⁷²Se in Elliott's model with Majorana exchange, spin–orbit coupling and pairing: Casimir bounds

⁷²Se is modelled as 14 protons and 18 neutrons in the pf shell, a finite basis of ten oscillator orbitals, outside ⁴⁰Ca. In MeV,
H = −0.02 Q·Q − M − 0.5 Σl·s − 0.4 P,
where Q = Σ √(16π/5) r²Y₂ is Elliott's quadrupole operator within the shell (oscillator length 1), M sums the exchange of positions over all pairs, Σl·s is the spin–orbit coupling, and P is isovector pairing, which has the eigenvalue 10 on one fully coherent L = S = 0 pair. Bound the ground-state energy E.

Bounds are rounded outwards (lower ones down, upper ones up). Gaps come from the printed numbers.

E is at least the sum of the terms' separate minima, which group theory bounds. Q·Q = 4C − 3L(L + 1) ≤ 4C, with the SU(3) Casimir C = λ² + μ² + λμ + 3λ + 3μ. The orbital symmetry is a Young diagram of 32 boxes, with at most four columns (for the four spin–isospin states), the first two holding at least 18. Its greatest C comes from giving its rows to orbitals (n_z, n_x, n_y) in an extreme order, with λ = Σ(n_z − n_x) and μ = Σ(n_x − n_y). For [4 4 4 4 4 4 4 2 2],
4·(3,0,0) + 4·(2,1,0) + 4·(1,2,0) + 4·(2,0,1) + 4·(0,3,0) + 4·(1,1,1) + 4·(0,2,1) + 2·(1,0,2) + 2·(0,1,2) = (38, 38, 20), so (λ, μ) = (0, 18) and C = 378.
Another order gives 4·(3,0,0) + 4·(2,1,0) + 4·(2,0,1) + 4·(1,2,0) + 4·(1,1,1) + 4·(1,0,2) + 4·(0,3,0) + 2·(0,2,1) + 2·(0,1,2) = (40, 34, 22), so (λ, μ) = (6, 12) and C = 306.
M is fixed by the diagram, as pairs in a row minus pairs in a column: 44 − 114 = −70.
The best eight of the 13 diagrams are:
diagram | quanta | (λ, μ) | C | M | −0.08 C − M
[4 4 4 4 4 4 4 2 2] | (38, 38, 20) | (0, 18) | 378 | −70 | 39.76
[4 4 4 4 4 4 3 3 2] | 4·(3,0,0) + 4·(2,1,0) + 4·(2,0,1) + 4·(1,2,0) + 4·(1,1,1) + 4·(0,3,0) + 3·(1,0,2) + 3·(0,2,1) + 2·(0,1,2) = (39, 36, 21) | (3, 15) | 333 | −72 | 45.36
[4 4 4 4 4 4 4 2 1 1] | 4·(3,0,0) + 4·(2,1,0) + 4·(1,2,0) + 4·(2,0,1) + 4·(0,3,0) + 4·(1,1,1) + 4·(0,2,1) + 2·(1,0,2) + (0,1,2) + (0,0,3) = (38, 37, 21) | (1, 16) | 324 | −72 | 46.08
[4 4 4 4 4 4 3 3 1 1] | 4·(3,0,0) + 4·(2,1,0) + 4·(2,0,1) + 4·(1,2,0) + 4·(1,1,1) + 4·(0,3,0) + 3·(1,0,2) + 3·(0,2,1) + (0,1,2) + (0,0,3) = (39, 35, 22) | (4, 13) | 288 | −74 | 50.96
[4 4 4 4 4 4 3 2 2 1] | 4·(3,0,0) + 4·(2,1,0) + 4·(1,2,0) + 4·(2,0,1) + 4·(0,3,0) + 4·(1,1,1) + 3·(0,2,1) + 2·(1,0,2) + 2·(0,1,2) + (0,0,3) = (38, 36, 22) | (2, 14) | 276 | −76 | 53.92
[4 4 4 4 4 3 3 3 3] | 4·(3,0,0) + 4·(2,1,0) + 4·(1,2,0) + 4·(2,0,1) + 4·(0,3,0) + 3·(1,1,1) + 3·(0,2,1) + 3·(1,0,2) + 3·(0,1,2) = (38, 36, 22) | (2, 14) | 276 | −76 | 53.92
[4 4 4 4 4 3 3 3 2 1] | 4·(3,0,0) + 4·(2,1,0) + 4·(1,2,0) + 4·(2,0,1) + 4·(0,3,0) + 3·(1,1,1) + 3·(0,2,1) + 3·(1,0,2) + 2·(0,1,2) + (0,0,3) = (38, 35, 23) | (3, 12) | 234 | −79 | 60.28
[4 4 4 4 4 4 2 2 2 2] | 4·(3,0,0) + 4·(2,1,0) + 4·(2,0,1) + 4·(1,2,0) + 4·(1,1,1) + 4·(0,3,0) + 2·(1,0,2) + 2·(0,2,1) + 2·(0,1,2) + 2·(0,0,3) = (38, 34, 24) | (4, 10) | 198 | −80 | 64.16

Next, l·s is 3/2 in f7/2, 1/2 in p3/2, −1 in p1/2 and −2 in f5/2. Filling in that order with protons and with neutrons, Σl·s ≤ [8·(3/2) + 4·(1/2) + 2·(−1)] + [8·(3/2) + 4·(1/2) + 2·(−1) + 4·(−2)] = 16. The SO(5) quasi-spin Casimir gives P = (32 − v)(14 − v)/8 + [t(t + 1) − T(T + 1)]/2, when v nucleons of isospin t are unpaired. For T ≥ 2, its greatest values are 53 at (v, t, T) = (0, 0, 2), 46 at (0, 0, 4), 43 at (2, 1, 2), 40 at (2, 1, 3) and 39 at (2, 0, 3). Together, E ≥ 39.76 − 0.5·16 − 0.4·53 = 10.56 MeV.

The density-matrix conditions DQG (⟨O†O⟩ ≥ 0 for O quadratic in the nucleon operators) and T1, T2 (⟨O†O + OO†⟩ ≥ 0 for cubic O), averaged over isospin with ⟨T²⟩ ≥ 6, treat the terms together. The caps Q·Q ≤ 1512, M ≤ −70, Σl·s ≤ 16 and P ≤ 53 can be added to them. Gaps to the best upper bound are shares of the quadrupole energy's cap, 30.24 MeV, and the relaxations' means are uncertified.
method | bound | gap | ⟨Q·Q⟩ | ⟨M⟩ | ⟨Σl·s⟩ | ⟨P⟩ | time
separate minima | ≥ 10.56 | 72% | – | – | – | – | –
DQG | ≥ 13.62 | 62% | 1634.38 | −67.22 | 1.27 | 50.69 | 0.4 s
DQG, caps | ≥ 17.71 | 48% | 1512.00 | −70.00 | 3.66 | 50.53 | 0.4 s
DQG, T1, T2 | ≥ 21.35 | 36% | 1520.55 | −68.68 | 0.88 | 41.19 | 27 s
DQG, T1, T2, caps | ≥ 22.36 | 33% | 1504.60 | −70.00 | 1.44 | 42.05 | 32 s
Hartree–Fock | ≤ 32.27 | – | 1393.93 | −70.15 | 1.60 | 23.00 | 0.6 s

The DQG optimum exceeds Q·Q's cap by 122.38 and M's cap by 2.78. Adding one cap alone raises its bound to 14.93 for Q·Q and 17.49 for M, and the others change nothing to these digits. With T1 and T2, the optimum exceeds Q·Q's cap by 8.55 and M's cap by 1.32. Bounding only the mean of T² admits states of lower isospin, for which these caps needn't hold. In the best trial state, the terms fall short of their caps by 0.02·(1512 − 1393.93) ≈ 2.36 MeV (Q·Q), 1·(−70 − (−70.15)) ≈ 0.15 MeV (M), 0.5·(16 − 1.60) ≈ 7.20 MeV (Σl·s) and 0.4·(53 − 23.00) ≈ 12.00 MeV (P). In all, 22.36 ≤ E ≤ 32.27 MeV, with the lower bound from the row for DQG, T1, T2 and caps, whose own certificate isn't printed.